A local average in the lattice gas with at most two particles to a bond on the ruby lattice

The infinite ruby lattice has sites A to F in each cell (x,y). The bonds are A–B, A–C, A–D(−1,0), A–E(0,−1), B–C, B–D, B–F(0,−1), C–E, C–F(−1,0), D–E, D–F, E–F and their translates, where a bare letter means cell 0. Each site holds n = 0 to 2 particles, and cᵢⱼ is 1 if nᵢ + nⱼ > 2 and otherwise 0. The Boltzmann weight has a factor (1 − cᵢⱼ) for each bond and (2/3)^nᵢ for each site. Bound ⟨nᵢ⟩ on site F, averaged over the lattice's symmetries, in any periodic Gibbs state.

Bounds are rounded outwards (lower ones down, upper ones up), and the gaps between them come from the printed numbers.

Averaging over lattice symmetries keeps a state Gibbs. In a Gibbs state any finite set of free sites has Boltzmann probabilities given its boundary (the Dobrushin–Lanford–Ruelle equations), but the boundary's distribution is unknown. So any quantity's average lies between its least and greatest conditional mean, and terms that average to zero by symmetry may be added to it first. The tables give these conditional means, with one boundary state for each distinct row of means, and in each ⟨X⟩ is the wanted average. Boundary states that break an exclusion, or leave the free sites no allowed state, cannot occur and are left out.

Let site 0 = A be free, with the boundary 1 = B, 2 = C, 3 = D(−1,0), 4 = E(0,−1). Take X = n₀, Y = n₀², V = (n₁² + n₂² + n₃² + n₄²)/4 and W = (n₁ + n₂ + n₃ + n₄)/4. By symmetry ⟨Y⟩ = ⟨V⟩ and ⟨X⟩ = ⟨W⟩.
boundary | odds 0:1:2 | X | Y | V | W | X − (4/5)(Y − V) + (4/5)(X − W) | X − (1/7)(Y − V) − (2/31)(X − W)
0000 | 9:6:4 | 14/19 | 22/19 | 0 | 0 | 2/5 | 0.524
0001 | 3:2:0 | 2/5 | 2/5 | 1/4 | 1/4 | 2/5 | 0.369
0002 | 1:0:0 | 0 | 0 | 1 | 1/2 | 2/5 | 0.175
0011 | 3:2:0 | 2/5 | 2/5 | 1/2 | 1/2 | 2/5 | 0.421
0012 | 1:0:0 | 0 | 0 | 5/4 | 3/4 | 2/5 | 0.227
0022 | 1:0:0 | 0 | 0 | 2 | 1 | 0.800 | 0.350
0111 | 3:2:0 | 2/5 | 2/5 | 3/4 | 3/4 | 2/5 | 0.473
0112 | 1:0:0 | 0 | 0 | 3/2 | 1 | 2/5 | 0.279
0122 | 1:0:0 | 0 | 0 | 9/4 | 5/4 | 0.800 | 0.402
0222 | 1:0:0 | 0 | 0 | 3 | 3/2 | 1.200 | 114/217
1111 | 3:2:0 | 2/5 | 2/5 | 1 | 1 | 2/5 | 0.524
1112 | 1:0:0 | 0 | 0 | 7/4 | 5/4 | 2/5 | 0.331
1122 | 1:0:0 | 0 | 0 | 5/2 | 3/2 | 0.800 | 0.454
X − (4/5)(Y − V) + (4/5)(X − W) is least at 0000, 0001 and seven other rows, so ⟨X⟩ ≥ 2/5. X − (1/7)(Y − V) − (2/31)(X − W) is greatest at 0222, so ⟨X⟩ ≤ 114/217.

Let sites 0 = A and 1 = B be free, with the boundary 2 = C, 3 = D(−1,0), 4 = E(0,−1), 5 = D, 6 = F(0,−1). Take X = (n₀ + n₁)/2, Y = (n₀² + n₁²)/2, V = (n₂² + n₃² + n₄² + n₅² + n₆²)/5 and W = (n₂ + n₃ + n₄ + n₅ + n₆)/5. By symmetry ⟨Y⟩ = ⟨V⟩ and ⟨X⟩ = ⟨W⟩.
boundary | odds 00:01:02:10:11:20 | X | Y | V | W | X − (17/20)(Y − V) + (17/20)(X − W) | X − (1/12)(Y − V) − (1/36)(X − W)
00000 | 9:6:4:6:4:4 | 6/11 | 26/33 | 0 | 0 | 56/165 | 0.465
00001 | 9:6:0:6:4:4 | 14/29 | 18/29 | 1/5 | 1/5 | 0.366 | 0.440
00002 | 9:0:0:6:0:4 | 7/19 | 11/19 | 4/5 | 2/5 | 0.529 | 0.388
00011 | 9:6:0:6:4:4 | 14/29 | 18/29 | 2/5 | 2/5 | 0.366 | 0.462
00012 | 9:0:0:6:0:4 | 7/19 | 11/19 | 1 | 3/5 | 0.529 | 0.410
00022 | 9:0:0:6:0:4 | 7/19 | 11/19 | 8/5 | 4/5 | 0.869 | 0.465
00101 | 9:6:0:6:4:0 | 2/5 | 2/5 | 2/5 | 2/5 | 0.400 | 0.400
00111 | 9:6:0:6:4:0 | 2/5 | 2/5 | 3/5 | 3/5 | 0.400 | 0.422
00120 | 3:0:0:2:0:0 | 1/5 | 1/5 | 1 | 3/5 | 0.540 | 0.278
00121 | 3:0:0:2:0:0 | 1/5 | 1/5 | 6/5 | 4/5 | 0.540 | 0.300
00220 | 1:0:0:0:0:0 | 0 | 0 | 8/5 | 4/5 | 0.680 | 0.156
01022 | 3:0:0:2:0:0 | 1/5 | 1/5 | 9/5 | 1 | 0.880 | 0.356
01111 | 9:6:0:6:4:0 | 2/5 | 2/5 | 4/5 | 4/5 | 0.400 | 0.444
01121 | 3:0:0:2:0:0 | 1/5 | 1/5 | 7/5 | 1 | 0.540 | 0.322
01220 | 1:0:0:0:0:0 | 0 | 0 | 9/5 | 1 | 0.680 | 0.178
02022 | 1:0:0:0:0:0 | 0 | 0 | 12/5 | 6/5 | 1.020 | 0.233
02121 | 1:0:0:0:0:0 | 0 | 0 | 2 | 6/5 | 0.680 | 0.200
10000 | 9:6:0:6:4:0 | 2/5 | 2/5 | 1/5 | 1/5 | 0.400 | 0.378
11022 | 3:0:0:2:0:0 | 1/5 | 1/5 | 2 | 6/5 | 0.880 | 0.378
11111 | 9:6:0:6:4:0 | 2/5 | 2/5 | 1 | 1 | 0.400 | 7/15
11121 | 3:0:0:2:0:0 | 1/5 | 1/5 | 8/5 | 6/5 | 0.540 | 0.344
12022 | 1:0:0:0:0:0 | 0 | 0 | 13/5 | 7/5 | 1.020 | 0.256
12121 | 1:0:0:0:0:0 | 0 | 0 | 11/5 | 7/5 | 0.680 | 0.222
20000 | 1:0:0:0:0:0 | 0 | 0 | 4/5 | 2/5 | 0.340 | 0.078
20001 | 1:0:0:0:0:0 | 0 | 0 | 1 | 3/5 | 0.340 | 0.100
20011 | 1:0:0:0:0:0 | 0 | 0 | 6/5 | 4/5 | 0.340 | 0.122
20111 | 1:0:0:0:0:0 | 0 | 0 | 7/5 | 1 | 0.340 | 0.144
21111 | 1:0:0:0:0:0 | 0 | 0 | 8/5 | 6/5 | 0.340 | 0.167
22022 | 1:0:0:0:0:0 | 0 | 0 | 16/5 | 8/5 | 1.360 | 0.311
22121 | 1:0:0:0:0:0 | 0 | 0 | 14/5 | 8/5 | 1.020 | 0.278
X − (17/20)(Y − V) + (17/20)(X − W) is least at 00000, so ⟨X⟩ ≥ 56/165. X − (1/12)(Y − V) − (1/36)(X − W) is greatest at 11111, so ⟨X⟩ ≤ 7/15.

Using every such identity gives a linear program for the boundary states' probabilities. Each row below adds one set of free sites, which replaces any that it contains. Gaps are relative to |⟨nᵢ⟩|, which is 0.406 at the last row's midpoint.
region added | unknowns | ⟨nᵢ⟩ ≥ | ⟨nᵢ⟩ ≤ | gap | time
each single site | 30 | 0.400 | 0.460 | 15% | 0.01 s
A, B | 90 | 0.400 | 0.427 | 6.7% | 0.01 s
D(−1,0), A | 237 | 0.4000 | 0.4099 | 2.4% | 0.05 s
A, B, C | 191 | 0.4000 | 0.4087 | 2.1% | 0.03 s
E(0,−1), A, B | 530 | 0.4020 | 0.4084 | 1.6% | 0.3 s
E(0,−1), F(0,−1), A, B | 260 | 0.4020 | 0.4084 | 1.6% | 0.06 s
D(−1,0), F(−1,0), A, B, C | 513 | 0.4038 | 0.4082 | 1.1% | 0.4 s

In row 5, the range is [0.0000, 0.7369] from one region and its own symmetries alone, [0.3999, 0.4276] with identities between single sites and [0.4004, 0.4095] with those between pairs. With the weight (2/3)^(nᵢ) changed to w^(nᵢ), row 5 gives [0.2690, 0.2709] at w = 1/3, [0.3451, 0.3493] at w = 1/2, [0.4390, 0.4469] at w = 4/5 and [0.4574, 0.4661] at w = 7/8.